A donor with mass ratio 0.5 in a cavity of radius 1.5, odd in z: a moment bootstrap for the energy, and which identities to add

An electron moves at distance r from a charge 1 fixed at the origin, and at distance ρ from the z axis. Its mass is 0.5 along z and 1 across, so throughout, the z terms of ∇² and of products of gradients are divided by 0.5. A hard wall confines it to r ≤ 1.5. E is the lowest level with angular momentum 0 about the z axis that is odd in z. In the crystal's effective atomic units
  H = −∇²/2 + V, with V = −1/r.
A large variational calculation gives E ≈ 5.86945 (computed). The task is to prove a lower bound without a basis set.

The configurations are 0 ≤ ρ ≤ r ≤ 1.5. The lowest state is unique and has no nodes beyond those that its symmetry forces, so it is χ times a function of r and ρ, where χ = z. As ∇²χ = 0, ∇²(χf) = χΔf, where Δf = ∇²f + 2∇χ·∇f/χ. Then
  |∇r|² = 2 − ρ²/r², |∇ρ|² = 1, ∇r·∇ρ = ρ/r, Δr = 6/r + ρ²/r³, Δρ = 1/ρ.

Let ψ be the lowest state, ⟨X⟩ the mean of X with weight |ψ|², and g = ∇ ln(ψ/χ). For any function f, ⟨f(H − E)⟩ = 0, which after integrating by parts reads
  ⟨f|g|²/2 + f(V − E) − Δf/4⟩ = 0.
For any vector field Y, integrating by parts gives
  ⟨Y·g + div Y/2⟩ = 0,
where div includes the weight |χ|², so that div(h∇v) = ∇h·∇v + hΔv. Here Y and ∇f must stay bounded near the charges, have no jumps, and grow at most like a power, so that no boundary term is left. The bootstrap keeps a few of these identities, forgets that they come from a wave function, and allows any probability distribution of the configuration and of g that satisfies them. The bound is the lowest energy of any allowed distribution. An identity that this distribution already satisfies can't improve it alone. One that it violates may not either, if other distributions tie with it. To prove a bound, add the identities with multipliers, so that f and Y become sums. Completing the square in g gives
  ⟨f(V − E) − Δf/4 + div Y/2 − |Y|²/(2f)⟩ ≤ 0, provided that f ≥ 0.
So if the function in these brackets is nowhere negative with E₀ in place of E, then (E − E₀)⟨f⟩ ≥ 0, and E ≥ E₀. “Proved” means that this was verified rigorously for all configurations by Bernstein subdivision. Proved bounds are rounded down, and the gaps and their percentages come from the bounds and E as printed. Limits are for ε → 0⁺, and a vanishing probability can still add to a mean that is large there. The distributions are rounded, so they meet even the kept identities only to within about 3% of their terms.

Each round scans a list of 16 simple identities for single additions, taking each f with its matching Y. It also looks for groups, by adding all the identities up to some degree and, if they gain, dropping the least useful in turn. It sets aside additions that gain too little, are numerically doubtful, or would bring more than 6 new identities or 17 in all. Of the rest it keeps the one with the largest estimate of ln(old gap/new gap)/(n + 1), even if another has a better bound. Here n is the number of identities added, and the gap is to the computed E. Any other additions shown are picked afterwards, and only if their bounds are worse and don't nearly tie. The tests on the distributions also come afterwards, and play no part in the choice.

Start with (1) and (2):
  (1) f = 1: ⟨|g|²⟩/2 − ⟨1/r⟩ − E = 0.
  (2) Y = ∇r: ⟨∇r·g⟩ + 3⟨1/r⟩ + ⟨ρ²/r³⟩/2 = 0.
With f = 1 and Y = ∇r, E ≥ 0.3 is proved, which leaves a gap of 5.6 to the computed E.
The allowed distribution with the lowest energy is about this one (computed), which no wave function has:
  probability 1 at r = 1.5, ρ = 0 (at the wall, along the axis), with g = −∇r

Round 1. Some of the candidate identities, tested on this distribution with E = 0.3:
  (3) f = r: ⟨r|g|²⟩/2 − 3⟨1/r⟩/2 − ⟨ρ²/r³⟩/4 − 1 − E⟨r⟩ = 0.
    Here the left side is 1.50 − 1.00 + 0 − 1.00 − 0.45 ≈ −0.95.
  (4) Y = ρ∇ρ: ⟨ρ∇ρ·g⟩ + 1 = 0.
    Here the left side is 0 + 1.00 ≈ 1.00.
Adding identities to those kept so far would give (computed):
  (3): E ≥ 2.7
  (4): E ≥ 0.8
Keep (3). With f = 1 − 0.6r and Y = 0.29∇r, E ≥ 2.6 is proved, which leaves a gap of 3.3.
The allowed distribution with the lowest energy is about this one (computed), which no wave function has:
  probability 0.56 at r = 0.75, ρ = 0 (along the axis), with g = −0.527∇r
  probability 0.44 at r = 1.5, ρ = 0 (at the wall, along the axis), with g = −2.9∇r

Round 2. Some of the candidate identities, tested on this distribution with E = 2.6:
  (5) f = r²: ⟨r²|g|²⟩/2 − 4 − ⟨r⟩ − E⟨r²⟩ = 0.
    Here the left side is 8.41 − 4.00 − 1.08 − 3.39 ≈ −0.06.
  (6) Y = ρ²∇r: ⟨ρ²∇r·g⟩ + 4⟨ρ²/r⟩ + ⟨ρ⁴/r³⟩/2 = 0.
    Here the left side is 0 + 0 + 0 ≈ 0.00.
  (7) Y = r²∇r: ⟨r²∇r·g⟩ + 5⟨r⟩ − ⟨ρ²/r⟩/2 = 0.
    Here the left side is −6.07 + 5.40 + 0 ≈ −0.67.
  (8) Y = r∇r: ⟨r∇r·g⟩ + 4 = 0.
    Here the left side is −4.27 + 4.00 ≈ −0.27.
  (4) as above.
    Here the left side is 0 + 1.00 ≈ 1.00.
Adding identities to those kept so far would give (computed):
  (6): no gain (meaning under about 1% of what is left to gain)
  (5) and (7): E ≥ 3.2
  (8): E ≥ 2.7
  (4) and (5): E ≥ 3.6
Keep (4) and (5). Leaving one of them out would give, for example (computed):
  (5) alone: E ≥ 3.1
  (4) alone: E ≥ 3.0
With f = 1 + 33r − 20r² and Y = 19∇r + 5ρ∇ρ, E ≥ 3.4 is proved, which leaves a gap of 2.5.

Round 3. Some of the candidate identities:
  (9) Y = rρ∇ρ: ⟨rρ∇ρ·g⟩ + ⟨r⟩ + ⟨ρ²/r⟩/2 = 0.
  (10) f = r³: ⟨r³|g|²⟩/2 − 15⟨r⟩/2 + 3⟨ρ²/r⟩/4 − ⟨r²⟩ − E⟨r³⟩ = 0.
  (11) Y = r³∇r: ⟨r³∇r·g⟩ + 6⟨r²⟩ − ⟨ρ²⟩ = 0.
Adding identities to those kept so far would give (computed):
  (7), (9), (10) and (11): E ≥ 4.53
  (8): no gain
  (6): E ≥ 3.68
Keep (7), (9), (10) and (11). Leaving one of them out would give, for example (computed):
  (7), (9) and (11) alone: E ≥ 4.16
  (7), (9) and (10) alone: E ≥ 3.90
With f = 1 − 2.04r + 3.2r² − 1.5r³ and Y = (0.01 + 3.2r² − 2r³)∇r + (0.74ρ − 0.4rρ)∇ρ, E ≥ 4.48 is proved, which leaves a gap of 1.4.
One more round was tried, but did not end in a better proved bound.

With 9 identities, the gap is 25% of the first one.